Is there a gap in a four-state chain with the moves 02 ↔ 20 and 03 ↔ 21?

Each site of an infinite chain has the states |0⟩, |1⟩, |2⟩, |3⟩, and H = Σhᵢ, where hᵢ acts on 2 consecutive sites as P₁ + 3P₂ + P₃, with orthogonal projectors on
P₁: |02⟩ − 3|20⟩
P₂: |03⟩ + |21⟩
P₃: |33⟩
Bound Δ, the infimum of the positive spectrum over all finite defects and domain walls between zero-energy states.

All bounds are rounded outwards (lower ones down, upper ones up). The percentage width comes from the printed bounds.

The moves conserve the counts N(1) − N(2) and N(1) + N(3). Up to period 3, the repeating patterns on which no term acts are 0, 1, 2, 01, 13, 23, 001, 011, 013, 113, 123 and 223.

Upper bounds. H maps a finite defect in such patterns only to other shapes and positions of it, and any positive level among these is at least Δ. A search of hundreds of defects for low levels gave these examples:
- …111 0033 000…, …111 0213 000… and …111 2013 000… form a closed class, which stays in place. On it 10H = [[25,15,0], [15,16,−3], [0,−3,9]]. Here the lowest level is (20 − √265)/10 ≤ 0.3722.
- …111 222 111…, …111 2203 111…, …111 2023 111… and …111 0223 111… form a closed class, which stays in place. On it 10H = [[15,15,0,0], [15,24,−3,0], [0,−3,10,−3], [0,0,−3,1]]. Here there is 1 zero mode, and the next level is at most 0.3515, a root of 50x³ − 250x² + 278x − 69.
- …111 2222 111…, …111 22203 111…, …111 22023 111…, …111 20223 111… and …111 02223 111… form a closed class, which stays in place. On it 10H = [[15,15,0,0,0], [15,24,−3,0,0], [0,−3,10,−3,0], [0,0,−3,10,−3], [0,0,0,−3,1]]. Here there is 1 zero mode, and the next level is at most 0.3277, a root of 2000x⁴ − 12000x³ + 20940x² − 13160x + 2463.
- …222 111… reaches more than 1000 shapes. Keeping 3, 10, 40, 200, 1000 of them, always adding the narrowest neighbour (widths up to 3, 10, 40, 200, 1000), and minimizing ⟨H²⟩/⟨H⟩, which ignores zero modes, gives Δ ≤ 0.352, 0.317878, 0.317862, 0.317862, 0.317862.

On 3 sites, h₁+h₂ splits the strings on which it acts into connected classes:
002 020 200 (and 1 more with this spectrum): [[1,−3,0], [−3,10,−3], [0,−3,9]]/10, eigenvalues 0, 7/10, 13/10
003 021 201: [[15,15,0], [15,16,−3], [0,−3,9]]/10, characteristic polynomial x(20x² − 80x + 57), eigenvalues 0, (20 − √115)/10, (20 + √115)/10
023 203 221: [[1,−3,0], [−3,24,15], [0,15,15]]/10, characteristic polynomial x(20x² − 80x + 33), eigenvalues 0, (20 − √235)/10, (20 + √235)/10
030 210 (and 4 more with this spectrum): [[3,3], [3,3]]/2, eigenvalues 0, 3
033 213: [[5,3], [3,3]]/2, characteristic polynomial 2x² − 8x + 3, eigenvalues (4 − √10)/2, (4 + √10)/2
102 120 (and 1 more with this spectrum): [[1,−3], [−3,9]]/10, eigenvalues 0, 1
133 (and 4 more with this spectrum): 1
333: 2

A short certificate, checked exactly, is M = 0.53{h₁,h₂} + 0.47{h₂,h₃} + {h₁,h₃} + ΣᵢΣ_P aᵢ(P) g(P) Pᵢ ≥ 0, where h = Σg(P) P:
projector | g | a₁, a₂, a₃ | g − Σa
P₁ | 1 | 0.33, 0.45, 0.06 | 0.16
P₂ | 3 | 0.85, 1.18, 0.81 | 0.16
P₃ | 1 | 0.01, 0.5, 0.33 | 0.16
The anticommutators have total weight 1 at each distance up to 2, as in H², and farther terms commute and have products ≥ 0. So the translates of M add up to at most H² − 0.16H, and Δ ≥ 0.16.

Lower bounds. Let εₘ be the least nonzero level of m consecutive terms with open ends. Terms more than 1 apart commute, so their products are ≥ 0, and ‖h‖ ≤ 3. Squaring the block and adding its translates, as Knabe did, then gives Δ ≥ (mεₘ − 3)/(m − 1), which no length below makes positive. More flexibly, a semidefinite program makes Σᵢⱼhᵢhⱼ/(m − |i − j|) − γΣhᵢ/m + Y⊗1 − 1⊗Y ≥ 0 on the block, where Y acts on the excited states of m − 1 terms, within each class of strings that they connect. Over all translates Y cancels and only distant products are missing, so H² ≥ γH and Δ ≥ γ.
m | largest matrix | εₘ ≥ | in the class of | unknowns in Y | γ | seconds
2 | 3 | 0.4188 | 033 | 3 | none | 0.02
3 | 6 | 0.3514 | 0223 | 28 | 0.317861 | 0.3
4 | 10 | 0.3276 | 02223 | – | not run | 0.1
5 | 20 | 0.3210 | 022223 | – | not run | 0.3

What mattered at m = 3. Each version of that inequality is limited by a worst block state (uncertified), whose products at distance 0, 1, … add up to about the best γ, in units of its energy. With Y = 0 it has 7, 27, 66% of its energy on successive terms, whereas Y forces equal shares.
version | % of its energy in the leading parts of h | products by distance | γ
Y = 0 | P₃: 66, P₂: 27, P₁: 7 | 1.539, −1.710, ≈0 | none
no products beyond distance 1 | P₁: 39, P₃: 38, P₂: 23 | 1.4605, −1.4587 | 0.00182
full | P₁: 89, P₂: 11 | 1.216, −0.898, ≈0 | 0.317861

So 0.317861 ≤ Δ ≤ 0.317862, a width of under 0.001% of the upper bound.